A one-dimensional cluster A₂B with contact forces

The real line holds two bosons A of mass 4 and one particle B of mass 3. H = Σpᵢ²/2mᵢ + Σgᵢⱼδ(xᵢ − xⱼ) over three pairs (ħ = 1), where g(AA) = −1 and g(AB) = −1. Is A₂B stable, and where is the bottom E of its spectrum?

Decimal bounds, including those on the margin of stability, are rounded outwards (lower ones down, upper ones up). Percentages come from the printed bounds.

A pair of reduced mass μ has the cusp exp(−κ|x|), with κ = −μg: κ(AA) = 1 × 2 = 2 and κ(AB) = 1 × 12/7 = 12/7. So A₂ is bound at −½ × 2 × 1 = −1 and AB is bound at −½ × 12/7 × 1 = −6/7.

Hall–Post: the internal kinetic energy is the sum of the pairs' relative ones with weights (mᵢ + mⱼ)/11, and each weight divides that pair's energy. That gives E ≥ −1/(8/11) − 2 × (6/7)/(7/11) = −1595/392 ≥ −4.06888.

Barta: E is at least the least Hψ/ψ of any positive ψ. The product ψ of the three cusps cancels every δ, and decays in each gap at the rate a = Σκ of the pairs spanning it. With vᵢ = −∂ᵢ ln ψ/mᵢ, the two orderings up to reflection have
ordering | a | v | Hψ/ψ = −Σ½mv² | probability
AAB | 26/7, 24/7 | −13/14, 1/14, 8/7 | −169/98 − 1/98 − 96/49 = −181/49 | 13/19
ABA | 26/7, 26/7 | −13/14, 0, 13/14 | −169/98 − 169/98 = −169/49 | 6/19
The least value, in AAB, proves E ≥ −181/49 ≥ −3.69388. The probabilities go as 1/Πa, halved for ABA with no separate mirror image, and averaging gives E ≤ −481/133 ≤ −3.61654.

The v need not be a gradient. Squaring ∂ᵢ + mᵢvᵢ proves E ≥ −max Σ½mv² whenever the separation speeds of two neighbours, before and after their exchange, add up to at least −2g: 2 for AA and 2 for AB. The optimum rounds to this, with v reversed and negated in mirror images.
ordering | v | Σ½mv²
AAB | −0.92, 0.08, 1.13 | 3.62095
ABA | −0.95, 0, 0.95 | 3.61
In AAB, for instance, AA has 2 × 1 = 2 and AB has 1.05 + 0.95 = 2 with ABA. Hence E ≥ −3.62095.

For an upper bound, let the rate in a gap depend freely on the two groups that it separates: a = 3.7 for A–AB and 3.4 for B–A₂.
ordering | probability | v | Σ½mv² | contacts Σga
AAB | 0.6852 | −0.925, 0.075, 17/15 | 3.649 | −3.7 − 3.4 = −7.1
ABA | 0.3148 | −0.925, 0, 0.925 | 3.423 | −3.7 − 3.7 = −7.4
The unrounded entries give E ≤ −3.61663, and sums of 3, 8 and 24 such functions, with identical particles told apart and then symmetrized, give −3.61705, −3.61712 and −3.61713 (0.43 s).

Against E ≤ −3.61713, relative gaps are 12% for Hall–Post, 2.1% for Barta and 0.012% for the unrounded v, whose bound is −3.61756 (6 ms). Uncertified, the optimum's multipliers (and the trial state) give probability 0.692 (0.689) to AAB and 0.308 (0.311) to ABA, while ⟨δ⟩ is 2.55 (2.56) for AA and 2.34 (2.34) for AB.

Thresholds are −1 for B + A₂ and −6/7 for A + AB. So A₂B is stable, by at least 2.61713 and at most 2.61756, against B + A₂.